H₆⁵⁺ as a pentagonal pyramid: a two-sided bound from Temple's inequality, with the next level bounded by Sturmians

An electron moves around these fixed nuclei, with positions (x, y, z) in bohr:
  1: charge 1 at (0, 0, 0.46)
  2: charge 1 at (0.85, 0, −0.09)
  3: charge 1 at (0.26, 0.81, −0.09)
  4: charge 1 at (−0.69, 0.5, −0.09)
  5: charge 1 at (−0.69, −0.5, −0.09)
  6: charge 1 at (0.26, −0.81, −0.09)
E is the ground-state energy. In atomic units, without the constant repulsion between the nuclei, H = −∇²/2 + V, where V is the sum over the nuclei of −(charge)/(distance from the nucleus). Write Δ for ∇².
A variational calculation with many Gaussians gives E ≈ −5.347 (computed). It guides the search, but the proof does not rely on it. The task is to bound E from both sides, without a basis set. Proved bounds are rounded outwards at each step, and the window comes from the printed bounds.

Let E₁ be the next level among states that are even in y, as the lowest one is. On these states (H − E)(H − E₁) ≥ 0, as no level lies between. For a trial state with mean ⟨H⟩ < E₁ and variance σ² = ⟨H²⟩ − ⟨H⟩², that gives
  ⟨H⟩ − σ²/(E₁ − ⟨H⟩) ≤ E ≤ ⟨H⟩ (Temple's inequality).
E₁ may be replaced by a proved lower bound that is still above ⟨H⟩, but not by a variational estimate, which is too high. So first bound E₁ from below.

Let T = (k² − ∇²)/2. By the Birman–Schwinger principle, H has as many levels below −k²/2 as −kT⁻¹V has eigenvalues above k. For one nucleus of charge Z, that operator's eigenvalues are Z/n, and its eigenfunctions are the Sturmians of shell n, which are hydrogen-like orbitals that all have the exponent k. Keep the shells n ≤ N on each nucleus, and raise its other eigenvalues to Z/(N + 1). In the inner product ⟨f|T|g⟩, that gives
  −kT⁻¹V ≤ C + F,
where the number C is the sum of Z/(N + 1) over the nuclei, and F is the sum of Z(1/n − 1/(N + 1)) times the projection on each shell that is kept. F has finite rank, so its eigenvalues are those of a small matrix of the Sturmians' overlaps. These are polynomials times exponentials, such as (1 + kR) exp(−kR) for two 1s Sturmians a distance R apart. If C plus F's second largest eigenvalue on these states is at most k, then E₁ ≥ −k²/2. Each step tries one more shell on each group of nuclei, up to N = 3, and keeps the best if it gains enough. Here are the smallest such k, rounded up, as shells are added, where N is listed for the groups of nuclei {1} and {2, 3, 4, 5, 6}:
  N | size of the matrix | C | k | F's two largest eigenvalues | −k²/2, rounded down
  1, 1 | 4 | 3.000 | 3.53 | 0.740, 0.523 | −6.24
  2, 1 | 7 | 2.833 | 3.4 | 0.883, 0.563 | −5.78
  1, 2 | 15 | 2.167 | 2.96 | 1.364, 0.785 | −4.39 (kept)
  2, 2 | 18 | 2.000 | 2.86 | 1.563, 0.855 | −4.09
  1, 3 | 39 | 1.750 | 2.82 | 1.820, 1.062 | −3.98 (kept)
  2, 3 | 42 | 1.583 | 2.74 | 2.021, 1.151 | −3.76 (kept)
One more step, not shown, raises the bound by less than 5% of its distance from the computed E, so it is not kept. At k = 2.74, the condition was verified in interval arithmetic, which proves E₁ ≥ −3.76.

Terms that are alike share a coefficient, and are written as sums:
  Σ is over all the nuclei
  Σ_A is over nucleus 1
  Σ_B is over nuclei 2, 3, 4, 5 and 6
  Σ_K is over the pairs (1, 2), (1, 3), (1, 4), (1, 5) and (1, 6), 1.0 apart
  Σ_L is over the pairs (2, 3), (2, 6), (3, 4), (4, 5) and (5, 6), 1.0 apart
  Σ_T is over the triples (1, 2, 3), (1, 2, 6), (1, 3, 4), (1, 4, 5) and (1, 5, 6)
Inside a sum, a, b and d are the electron's distances from the first, second and third nucleus. So |∇a| = 1 and Δa = 2/a, and c = ∇a·∇b is the cosine of the angle between the directions to the two nuclei. Also r² = x² + y² + z².

Now take ψ = P, with P a combination of Slater-like functions, so that Hψ = VP − ΔP/2. The variance is the mean square of Hψ/ψ − ⟨H⟩, the deviation of the local energy. The tables of regions show where that is large, but do not steer the search. Each round scans a fixed list of functions, with exponents and constants sized from the variational calculation, skipping any that are nearly combinations of those in use. Of the candidates that do not raise ⟨H⟩ too far, it keeps the one that gives the least σ². The others shown are sampled afterwards, favouring a low σ² or ⟨H⟩ but leaving out near-ties with the one kept. These rounds are only computed, and the last state is then treated rigorously.

Using the computed E, draw an exponent at random near 0.9√(−2E), and round it. Start with equal orbitals on all the nuclei, P = Σ(exp(−3.1a)).
Then ⟨H⟩ ≈ −4.82 and σ² ≈ 17. Temple's correction is about 17/1.1 ≈ 15.

Round 1. The variance comes from these regions:
  region | probability | share of σ² | mean deviation there
  within 0.3 of nucleus 1 | 4% | 12% | 3
  within 0.3 of nucleus 2, 3, 4, 5 or 6 | 18% | 76% | 5
  in between | 75% | 12% | −1.3
  over 1 from every nucleus | 3% | under 0.5% | −1.2
Some of the candidates have these Laplacians:
  f = Σ_K(exp(−3.1a − 1.55b)), Δf = Σ_K((−6.2/a − 3.1/b + 2.4025(5 + 4c)) exp(−3.1a − 1.55b)).
  f = z exp(−3.1√(0.5 + r²))/(0.5 + r²), Δf = (−15.5z/((0.5 + r²)√(0.5 + r²)) − 10z/(0.5 + r²)² + 9.61r²z/(0.5 + r²)² + 15.5r²z/((0.5 + r²)²√(0.5 + r²)) + 8r²z/(0.5 + r²)³) exp(−3.1√(0.5 + r²)).
With the coefficients that minimize σ² for each of the 85 candidates, the results include:
  function | its coefficient | ⟨H⟩ | σ²
  Σ_K(exp(−3.1a − 1.55b)) | 0.27 | −4.858 | 17.1
  z exp(−3.1√(0.5 + r²))/(0.5 + r²) | no gain (meaning under about 1%)
  Σ_T(exp(−1.1a − 1.1b − 1.1d)) | 47 | −5.275 | 0.417
  Σ_T((a + b + d) exp(−1.1a − 1.1b − 1.1d)) | 4.9 | −5.321 | 0.126
Keep Σ_T((a + b + d) exp(−1.1a − 1.1b − 1.1d)). Rounded, P = Σ(exp(−3.1a)) + 5 Σ_T((a + b + d) exp(−1.1a − 1.1b − 1.1d)).
Then ⟨H⟩ ≈ −5.321 and σ² ≈ 0.13. Temple's correction is about 0.13/1.6 ≈ 0.081.

Round 2. The variance comes from these regions:
  region | probability | share of σ² | mean deviation there
  within 0.3 of nucleus 1 | 4% | 5% | −0.26
  within 0.3 of nucleus 2, 3, 4, 5 or 6 | 9% | 13% | −0.21
  in between | 81% | 76% | 0.01
  over 1 from every nucleus | 6% | 6% | 0.32
Some of the candidates have these Laplacians:
  f = Σ_B(a² exp(−6a)), Δf = Σ_B((6 − 36a + 36a²) exp(−6a)).
  f = r² exp(−3.1√(0.5 + r²)), Δf = (6 + 9.61r⁴/(0.5 + r²) + 3.1r⁴/((0.5 + r²)√(0.5 + r²)) − 21.7r²/√(0.5 + r²)) exp(−3.1√(0.5 + r²)).
  f = Σ_L(ab exp(−3a − 3b)), Δf = Σ_L((2a/b + 2b/a − 6a(2 + c) − 6b(2 + c) + 2c + 18ab(1 + c)) exp(−3a − 3b)).
  f = exp(−6√(0.5 + r²)), Δf = (36r²/(0.5 + r²) + 6r²/((0.5 + r²)√(0.5 + r²)) − 18/√(0.5 + r²)) exp(−6√(0.5 + r²)).
  f = Σ_L((a + b)² exp(−1.55a − 1.55b)), Δf = Σ_L((4(a + b)/a − 3.1(a + b)²/a + 4(a + b)/b − 3.1(a + b)²/b + 4(1 + c) − 12.4(1 + c)(a + b) + 4.805(1 + c)(a + b)²) exp(−1.55a − 1.55b)).
With the coefficients that minimize σ² for each of the 84 candidates, the results include:
  function | its coefficient | ⟨H⟩ | σ²
  Σ_B(a² exp(−6a)) | no gain
  r² exp(−3.1√(0.5 + r²)) | −14 | −5.3368 | 0.0686
  Σ_T(exp(−1.1a − 1.1b − 1.1d)) | 7.1 | −5.3395 | 0.0287
  Σ_L(ab exp(−3a − 3b)) | 6.2 | −5.3236 | 0.118
  exp(−6√(0.5 + r²)) | 34 | −5.3295 | 0.104
  Σ_L((a + b)² exp(−1.55a − 1.55b)) | −0.62 | −5.3294 | 0.0880
Keep Σ_T(exp(−1.1a − 1.1b − 1.1d)). Rounded, P = Σ(exp(−3.1a)) + 5 Σ_T((a + b + d) exp(−1.1a − 1.1b − 1.1d)) + 7 Σ_T(exp(−1.1a − 1.1b − 1.1d)).
Then ⟨H⟩ ≈ −5.339 and σ² ≈ 0.029. Temple's correction is about 0.029/1.6 ≈ 0.018.

Round 3. The variance comes from these regions:
  region | probability | share of σ² | mean deviation there
  within 0.3 of nucleus 1 | 5% | 3% | 0.09
  within 0.3 of nucleus 2, 3, 4, 5 or 6 | 8% | 10% | −0.15
  in between | 82% | 82% | 0.01
  over 1 from every nucleus | 5% | 5% | 0.08
Some of the candidates have these Laplacians:
  f = Σ_K((a² − b²) exp(−6a)), Δf = Σ_K((−36a + 12b²/a + 36a² − 36b² + 24bc) exp(−6a)).
  f = z exp(−6√(0.5 + r²)), Δf = (36r²z/(0.5 + r²) + 6r²z/((0.5 + r²)√(0.5 + r²)) − 30z/√(0.5 + r²)) exp(−6√(0.5 + r²)).
  f = Σ_A(a² exp(−10a)), Δf = Σ_A((6 − 60a + 100a²) exp(−10a)).
  f = z exp(−3.1√(2 + r²))/(2 + r²), Δf = (−15.5z/((2 + r²)√(2 + r²)) − 10z/(2 + r²)² + 9.61r²z/(2 + r²)² + 15.5r²z/((2 + r²)²√(2 + r²)) + 8r²z/(2 + r²)³) exp(−3.1√(2 + r²)).
With the coefficients that minimize σ² for each of the 83 candidates, the results include:
  function | its coefficient | ⟨H⟩ | σ²
  Σ_K((a² − b²) exp(−6a)) | no gain
  z exp(−6√(0.5 + r²)) | −81 | −5.3424 | 0.0201
  Σ_A(a² exp(−10a)) | no gain
  z exp(−3.1√(2 + r²))/(2 + r²) | −190 | −5.3462 | 0.0122
Keep z exp(−3.1√(2 + r²))/(2 + r²). Rounded, P = Σ(exp(−3.1a)) + 4.7 Σ_T((a + b + d) exp(−1.1a − 1.1b − 1.1d)) + 8 Σ_T(exp(−1.1a − 1.1b − 1.1d)) − 200z exp(−3.1√(2 + r²))/(2 + r²).
Then ⟨H⟩ ≈ −5.3463 and σ² ≈ 0.012. Temple's correction is about 0.012/1.6 ≈ 0.0075.

Round 4. The variance comes from these regions:
  region | probability | share of σ² | mean deviation there
  within 0.3 of nucleus 1 | 4% | 27% | 0.11
  within 0.3 of nucleus 2, 3, 4, 5 or 6 | 9% | 14% | −0.10
  in between | 82% | 55% | within ±0.005
  over 1 from every nucleus | 5% | 4% | 0.07
Some of the candidates have these Laplacians:
  f = Σ_K(ab exp(−5a − 5b)), Δf = Σ_K((2a/b + 2b/a − 10a(2 + c) − 10b(2 + c) + 2c + 50ab(1 + c)) exp(−5a − 5b)).
  f = Σ_K(ab exp(−3a − 3b)), Δf = Σ_K((2a/b + 2b/a − 6a(2 + c) − 6b(2 + c) + 2c + 18ab(1 + c)) exp(−3a − 3b)).
  f = Σ_K((a + b) exp(−1.55a − 1.55b)), Δf = Σ_K((2/a − 3.1(a + b)/a + 2/b − 3.1(a + b)/b − 6.2(1 + c) + 4.805(1 + c)(a + b)) exp(−1.55a − 1.55b)).
  f = Σ_A(a exp(−3.1a)), Δf = Σ_A((2/a − 12.4 + 9.61a) exp(−3.1a)).
  f = Σ_K(exp(−3a − 3b)), Δf = Σ_K((−6/a − 6/b + 18 + 18c) exp(−3a − 3b)).
With the coefficients that minimize σ² for each of the 82 candidates, the results include:
  function | its coefficient | ⟨H⟩ | σ²
  Σ_K(ab exp(−5a − 5b)) | 24 | −5.3463 | 0.0106
  Σ_K(ab exp(−3a − 3b)) | 4.4 | −5.3465 | 0.00858
  Σ_K((a + b) exp(−1.55a − 1.55b)) | no gain
  Σ_A(a exp(−3.1a)) | 1.1 | −5.3466 | 0.00848
  Σ_K(exp(−3a − 3b)) | −2.3 | −5.3466 | 0.00713
Keep Σ_K(exp(−3a − 3b)). Rounded, P = Σ(exp(−3.1a)) + 4 Σ_T((a + b + d) exp(−1.1a − 1.1b − 1.1d)) + 8.5 Σ_T(exp(−1.1a − 1.1b − 1.1d)) − 200z exp(−3.1√(2 + r²))/(2 + r²) − 2 Σ_K(exp(−3a − 3b)).
Then ⟨H⟩ ≈ −5.3466 and σ² ≈ 0.0073. Temple's correction is about 0.0073/1.6 ≈ 0.0046.

Round 5. The variance comes from these regions:
  region | probability | share of σ² | mean deviation there
  within 0.3 of nucleus 1 | 4% | 3% | −0.01
  within 0.3 of nucleus 2, 3, 4, 5 or 6 | 9% | 14% | −0.05
  in between | 82% | 78% | within ±0.005
  over 1 from every nucleus | 5% | 5% | 0.03
Some of the candidates have these Laplacians:
  f = Σ_L((a + b) exp(−1.55a − 1.55b)), Δf = Σ_L((2/a − 3.1(a + b)/a + 2/b − 3.1(a + b)/b − 6.2(1 + c) + 4.805(1 + c)(a + b)) exp(−1.55a − 1.55b)).
  f = z² exp(−3.1√(2 + r²))/(2 + r²), Δf = (2/(2 + r²) − 21.7z²/((2 + r²)√(2 + r²)) − 14z²/(2 + r²)² + 9.61r²z²/(2 + r²)² + 15.5r²z²/((2 + r²)²√(2 + r²)) + 8r²z²/(2 + r²)³) exp(−3.1√(2 + r²)).
  f = Σ_L((a² − b²) exp(−6a) + (b² − a²) exp(−6b)), Δf = Σ_L((−36a + 12b²/a + 36a² − 36b² + 24bc) exp(−6a) + (12a²/b − 36b − 36a² + 24ac + 36b²) exp(−6b)).
With the coefficients that minimize σ² for each of the 81 candidates, the results include:
  function | its coefficient | ⟨H⟩ | σ²
  Σ_L((a + b) exp(−1.55a − 1.55b)) | −0.29 | −5.3467 | 0.00684
  Σ_K((a + b) exp(−1.55a − 1.55b)) | 1.6 | −5.3469 | 0.00583
  z² exp(−3.1√(2 + r²))/(2 + r²) | 34 | −5.3467 | 0.00674
  Σ_L((a² − b²) exp(−6a) + (b² − a²) exp(−6b)) | 0.038 | −5.3465 | 0.00639
  Σ_B(a² exp(−6a)) | no gain
Keep Σ_K((a + b) exp(−1.55a − 1.55b)). Rounded, P = Σ(exp(−3.1a)) + 2 Σ_T((a + b + d) exp(−1.1a − 1.1b − 1.1d)) + 9 Σ_T(exp(−1.1a − 1.1b − 1.1d)) − 230z exp(−3.1√(2 + r²))/(2 + r²) − 2.9 Σ_K(exp(−3a − 3b)) + 1.6 Σ_K((a + b) exp(−1.55a − 1.55b)).
Then ⟨H⟩ ≈ −5.3468 and σ² ≈ 0.0059. Temple's correction is about 0.0059/1.6 ≈ 0.0037.

Round 6. The variance comes from these regions:
  region | probability | share of σ² | mean deviation there
  within 0.3 of nucleus 1 | 4% | 1% | 0.005
  within 0.3 of nucleus 2, 3, 4, 5 or 6 | 9% | 25% | −0.07
  in between | 82% | 65% | within ±0.005
  over 1 from every nucleus | 5% | 9% | 0.07
Some of the candidates have these Laplacians:
  f = Σ_K((b² − a²) exp(−10b)), Δf = Σ_K((20a²/b − 60b − 100a² + 40ac + 100b²) exp(−10b)).
  f = Σ_K(b² exp(−3.1a)), Δf = Σ_K((6 − 6.2b²/a + 9.61b² − 12.4bc) exp(−3.1a)).
  f = Σ_A(a² exp(−6a)), Δf = Σ_A((6 − 36a + 36a²) exp(−6a)).
With the coefficients that minimize σ² for each of the 79 candidates, the results include:
  function | its coefficient | ⟨H⟩ | σ²
  Σ_L((a² − b²) exp(−6a) + (b² − a²) exp(−6b)) | 0.043 | −5.34693 | 0.00476
  Σ_K((b² − a²) exp(−10b)) | 0.040 | −5.34691 | 0.00493
  Σ_K(b² exp(−3.1a)) | 0.024 | −5.34688 | 0.00566
  Σ_A(a² exp(−6a)) | 1.4 | −5.34687 | 0.00573
Keep Σ_L((a² − b²) exp(−6a) + (b² − a²) exp(−6b)). Rounded, P = Σ(exp(−3.1a)) + 1.4 Σ_T((a + b + d) exp(−1.1a − 1.1b − 1.1d)) + 8 Σ_T(exp(−1.1a − 1.1b − 1.1d)) − 200z exp(−3.1√(2 + r²))/(2 + r²) − 3 Σ_K(exp(−3a − 3b)) + 1.5 Σ_K((a + b) exp(−1.55a − 1.55b)) + 0.04 Σ_L((a² − b²) exp(−6a) + (b² − a²) exp(−6b)).
Then ⟨H⟩ ≈ −5.3469 and σ² ≈ 0.0049. Temple's correction is about 0.0049/1.6 ≈ 0.0031.

Round 7. The variance comes from these regions:
  region | probability | share of σ² | mean deviation there
  within 0.3 of nucleus 1 | 4% | 6% | 0.03
  within 0.3 of nucleus 2, 3, 4, 5 or 6 | 9% | 12% | −0.01
  in between | 82% | 74% | within ±0.005
  over 1 from every nucleus | 5% | 8% | 0.05
Some of the candidates have these Laplacians:
  f = Σ_K(exp(−5a − 5b)), Δf = Σ_K((−10/a − 10/b + 50 + 50c) exp(−5a − 5b)).
  f = Σ_A(exp(−6a)), Δf = Σ_A((36 − 12/a) exp(−6a)).
  f = Σ_K((a − b)² exp(−1.55a − 1.55b)), Δf = Σ_K((4(a − b)/a − 3.1(a − b)²/a − 4(a − b)/b − 3.1(a − b)²/b + 4(1 − c) + 4.805(1 + c)(a − b)²) exp(−1.55a − 1.55b)).
With the coefficients that minimize σ² for each of the 77 candidates, the results include:
  function | its coefficient | ⟨H⟩ | σ²
  Σ_K(exp(−5a − 5b)) | 7.6 | −5.34694 | 0.00419
  Σ_A(exp(−6a)) | −0.094 | −5.34695 | 0.00447
  Σ_A(a exp(−3.1a)) | 0.70 | −5.34701 | 0.00407
  exp(−6√(0.5 + r²)) | 4.9 | −5.34695 | 0.00449
  Σ_K((a − b)² exp(−1.55a − 1.55b)) | −0.17 | −5.34690 | 0.00447
Keep Σ_A(a exp(−3.1a)). Rounded, P = Σ(exp(−3.1a)) + 1.4 Σ_T((a + b + d) exp(−1.1a − 1.1b − 1.1d)) + 7 Σ_T(exp(−1.1a − 1.1b − 1.1d)) − 200z exp(−3.1√(2 + r²))/(2 + r²) − 2.1 Σ_K(exp(−3a − 3b)) + 1.24 Σ_K((a + b) exp(−1.55a − 1.55b)) + 0.062 Σ_L((a² − b²) exp(−6a) + (b² − a²) exp(−6b)) + 0.7 Σ_A(a exp(−3.1a)).
Then ⟨H⟩ ≈ −5.3470 and σ² ≈ 0.0042. Temple's correction is about 0.0042/1.6 ≈ 0.0026.
One more round still finds a gain, but only seven rounds were planned, so stop here.

For the last state kept, integration with interval arithmetic on boxes, with separate bounds at the nuclei and far away, gives −5.34723 ≤ ⟨H⟩ ≤ −5.34679 and σ² ≤ 0.00420. Temple's correction is at most 0.00420/1.58 ≤ 0.00266, which proves −5.34989 ≤ E ≤ −5.34679, a window of 0.0031.